Thermal correlation of the spin-½ Heisenberg antiferromagnet in a field on the Lieb lattice with two types of bond at T = 10

The infinite Lieb lattice has sites A, B and C in each cell (x,y). With a bare letter meaning cell 0, the bonds of type 1 are the translates of A–B and A–C; those of type 2 are the translates of A–B(−1,0) and A–C(0,−1). Each site has Pauli matrices σ = (X, Y, Z), and H is the sum of σᵢ·σⱼ over bonds of type 1, 2 σᵢ·σⱼ over bonds of type 2 and −4 Zᵢ over sites. Bound ⟨Z₁Z₂⟩, where spin 1 is on A and spin 2 is on B(−1,0), in any equilibrium state at temperature T = 10 that has all of H's symmetries.

Bounds are rounded outwards (lower ones down, upper ones up), unless marked "about". Gaps come from the printed numbers.

In equilibrium no local operator a can lower the free energy, which gives the energy–entropy balance ⟨a†[H,a]⟩/T ≥ ⟨a†a⟩ ln(⟨a†a⟩/⟨aa†⟩). The right side is convex, and so at least its tangent (1 + t)⟨a†a⟩ − c⟨aa†⟩ whenever c ≥ eᵗ.

Number the nearby sites 3 = B, 4 = C, 5 = C(0,−1), 6 = A(−1,0). Then [H, X₁] = −2iZ₁Y₃ + 2iY₁Z₃ − 2iZ₁Y₄ + 2iY₁Z₄ − 4iZ₁Y₂ + 4iY₁Z₂ − 4iZ₁Y₅ + 4iY₁Z₅ − 8iY₁ and [H, Z₁] = −2iY₁X₃ + 2iX₁Y₃ − 2iY₁X₄ + 2iX₁Y₄ − 4iY₁X₂ + 4iX₁Y₂ − 4iY₁X₅ + 4iX₁Y₅, and so on. Symmetry, with complex conjugation, reduces the averages needed below to m₁ = ⟨Z₁Z₂⟩, m₂ = ⟨Z₂⟩, m₃ = ⟨Z₁⟩, m₄ = ⟨X₁X₂⟩, m₅ = ⟨X₁X₃⟩, m₆ = ⟨Z₁Z₃⟩, m₇ = ⟨Z₁X₂X₆⟩, m₈ = ⟨Z₁Z₂Z₆⟩, m₉ = ⟨Z₁Z₆⟩, m₁₀ = ⟨X₁X₂Z₅⟩, m₁₁ = ⟨X₁Z₂X₃⟩ and m₁₂ = ⟨X₁Z₂X₄⟩. Each inequality is scaled to whole numbers.

For an upper bound:
a = X₂ + iY₂ − Z₁X₂ − iZ₁Y₂ has ⟨a†a⟩ = 4 + 4m₁ − 4m₂ − 4m₃, ⟨aa†⟩ = 4 − 4m₁ + 4m₂ − 4m₃ and ⟨a†[H,a]⟩ = −48 − 48m₁ + 48m₂ + 56m₃ − 16m₄ − 24m₅ − 8m₆ + 8m₇ + 8m₈ − 8m₉ + 16m₁₀ + 8m₁₁ + 8m₁₂, and with t = 1/8, c = 17/15 gives −143 − 415m₁ + 415m₂ + 167m₃ − 48m₄ − 72m₅ − 24m₆ + 24m₇ + 24m₈ − 24m₉ + 48m₁₀ + 24m₁₁ + 24m₁₂ ≥ 0.
a = X₂ − iY₂ + Z₁X₂ − iZ₁Y₂ has ⟨a†a⟩ = 4 + 4m₁ + 4m₂ + 4m₃, ⟨aa†⟩ = 4 − 4m₁ − 4m₂ + 4m₃ and ⟨a†[H,a]⟩ = 16 + 16m₁ + 16m₂ + 8m₃ − 16m₄ − 24m₅ − 8m₆ − 8m₇ − 8m₈ − 8m₉ − 16m₁₀ − 8m₁₁ − 8m₁₂, and with t = 1/2, c = 5/3 gives 17 − 83m₁ − 83m₂ + 11m₃ − 12m₄ − 18m₅ − 6m₆ − 6m₇ − 6m₈ − 6m₉ − 12m₁₀ − 6m₁₁ − 6m₁₂ ≥ 0.
The positive operator (1 + X₁X₃)(1 + Y₁Y₃) gives 1 + 2m₅ − m₆ ≥ 0.
The positive operator (1 − Z₆)(1 − Z₁) gives 1 − 2m₃ + m₉ ≥ 0.
The positive operator (1 − Z₃)(1 − Z₁) gives 1 − m₂ − m₃ + m₆ ≥ 0.
Added with weights 3, 11, 199, 133, 332, these make 422 − 2158m₁ + 24m₃ − 276m₄ − 16m₅ − 5m₆ + 6m₇ + 6m₈ − 5m₉ + 12m₁₀ + 6m₁₁ + 6m₁₂ ≥ 0. As no m exceeds 1 in size, m₁ ≤ 392/1079, about 0.363.

Imposing this for every a on k connected sites, at 12 equally spaced t up to ±1.375, with stationarity and positive density matrices on k + 1 sites, is a semidefinite program. Gaps are relative to the size of the last interval's midpoint, −0.139.
k | shapes of k sites | unknown averages | m₁ ≥ | m₁ ≤ | gap | time
1 | 2 | 6 | −1.000 | 0.788 | 1286% | 0.1 s
2 | 2 | 34 | −0.347 | 0.019 | 263% | 0.3 s
3 | 5 | 190 | −0.235 | −0.042 | 139% | 11 s

At k = 3, the range is [−0.865, 1.000] without the balance inequalities, [−0.600, 0.024] with only the negative t, [−0.241, −0.022] with only the positive t, and [−0.253, −0.035] with four t up to ±1.125. Leaving out stationarity gives [−0.238, −0.040]. At other temperatures, with the t spaced to suit, it is [−0.050, −0.038] at T = 40, [−0.104, −0.054] at T = 20, [−0.497, 0.005] at T = 5 and [−0.717, −0.026] at T = 5/2.